Spin-polarized electrons in a Landau level at ν = 1/2 with V₁, V₃ and V₅ repulsion: bounds in the thermodynamic limit

Spin-polarized electrons are restricted to a Landau level of the infinite plane, at filling ν = 1/2. Pairs of relative angular momentum m have the energies V₁ = 1, V₃ = 1 and V₅ = 1, and the others none. The magnetic length is 1. Bound e, the least energy per particle of a translation-invariant state.

Bounds are rounded outwards (lower ones down, upper ones up). Gaps come from the printed numbers.

Uniform Hartree–Fock has e₀ = 2ν Σ V_m = 3. Fourier components b_G of the local filling add Σ b_G² U(G)/(2ν), where U = 4 Σ V_m L_m(G²) exp(−G²/2) = (12 − 36 G² + 26 G⁴ − (22/3) G⁶ + (5/6) G⁸ − (1/30) G¹⁰) exp(−G²/2). These periodic states (the crystals are triangular), averaged over translations, bound e from above. Each shows its first shells with |b_G| > 0.002, with U at the unrounded G, and r collects the other shells and the rounding.
Stripes of wave number 1, G ≈ 1.00, 3.00, 5.00: e₀ + 1·[2·0.318²·(−2.750) + 2·0.106²·(−0.587) + 2·0.064²·(−0.370) + r] ≤ 2.427, with r ≈ −0.001.
Electron crystal, G ≈ 1.90, 3.30, 5.04: e₀ + 1·[6·0.199²·(−0.514) + 6·0.043²·(−0.658) + 12·0.005²·(−0.336) + r] ≤ 2.871, with r ≈ −0.0004.
Two-electron bubbles, G ≈ 1.35, 2.33, 2.69: e₀ + 1·[6·0.173²·(−1.274) + 6·0.045²·(−1.580) + 6·0.068²·(−1.125) + r] ≤ 2.688, with r ≈ −0.033.
Three-electron bubbles, G ≈ 1.10, 1.90, 2.20: e₀ + 1·[6·0.169²·(−2.614) + 6·0.053²·(−0.514) + 6·0.066²·(−1.409) + r] ≤ 2.468, with r ≈ −0.039.

The pair projector on m has the Fourier transform 4π L_m(q²) exp(−q²/2), with Laguerre's L_m. A positive-definite interaction costs at least its Hartree energy less its self-energy, which for that projector is ν − (−1)^m per particle. Pairs with even m don't occur, so their energies can be changed freely, and the others can be lowered. So use any pair energies w_m with w_m ≤ V_m for odd m and P(x) = Σ w_m L_m(x) ≥ 0 for x = q² ≥ 0. Then e ≥ −(1/2) Σ_even w_m + (3/2) Σ_odd w_m.
With w₀, …, w₄ = 2, 1, 0.9, 0.52, 0.26, Σ w_m L_m(x) = 4.68 − 5.4 x + 4.02 x²/2! − 1.56 x³/3! + 0.26 x⁴/4!. An exact root count shows P ≥ 0, with local minima of 0.0069 at q ≈ 1.45 and 0.0069 at q ≈ 3.15. So e ≥ (−1/2)·3.16 + (3/2)·1.52 ≥ 0.700.
With w₀, …, w₆ = 2.387, 1, 1.181, 1, 0.894, 0.545, 0.265, Σ w_m L_m(x) = 7.272 − 14.253 x + 18.97 x²/2! − 15.326 x³/3! + 7.594 x⁴/4! − 2.135 x⁵/5! + 0.265 x⁶/6!. An exact root count shows P ≥ 0, with local minima of 0.00031 at q ≈ 1.14, 0.0072 at q ≈ 2.58 and 0.28 at q ≈ 4.02. So e ≥ (−1/2)·4.727 + (3/2)·2.545 ≥ 1.454.

The table gives the best such bound, with w_m to six places, as more m are used, so its rows are separate certificates that can beat the more coarsely rounded working above. It also describes the dual optimum (uncertified): the rings where P = 0, which carry all its structure factor, and its pairs per particle in each channel, which would be 1 without correlations.
m ≤ | e ≥ | gap | first rings, q | pairs, m = 1, 3, … | time
0 | 0.000 | 424% | – | – | 6 ms
2 | 0.000 | 424% | – | – | 0.3 s
4 | 0.703 | 301% | 1.45, 3.15 | 0.70, 0 | 0.3 s
6 | 1.454 | 170% | 1.14, 2.58, 4.03 | 0.96, 0.49, 0 | 0.4 s
8 | 1.454 | 170% | 1.14, 2.58, 4.03 | 0.96, 0.49, 0, 3.14 | 0.5 s
12 | 1.462 | 168% | 1.15, 2.57, 4.02 | 0.95, 0.51, 0, 3.01 | 0.5 s
20 | 1.484 | 165% | 1.12, 2.56, 3.84 | 0.98, 0.51, 0, 2.80 | 0.8 s
32 | 1.492 | 163% | 1.12, 2.55, 3.87 | 0.97, 0.52, 0, 2.73 | 1 s
So 1.492 ≤ e ≤ 2.427, with the lower bound from the row m ≤ 32, whose own certificate isn't printed. Gaps are shares of e₀ − 2.427 = 0.573, and include the trial state's error.

Other fillings, with m ≤ 20:
ν | e ≥ | e ≤ | best state tried
1/6 | 0.000 | 0.169 | electron crystal
1/4 | 0.052 | 0.665 | two-electron bubbles
1/3 | 0.426 | 1.248 | two-electron bubbles
2/5 | 0.795 | 1.705 | three-electron bubbles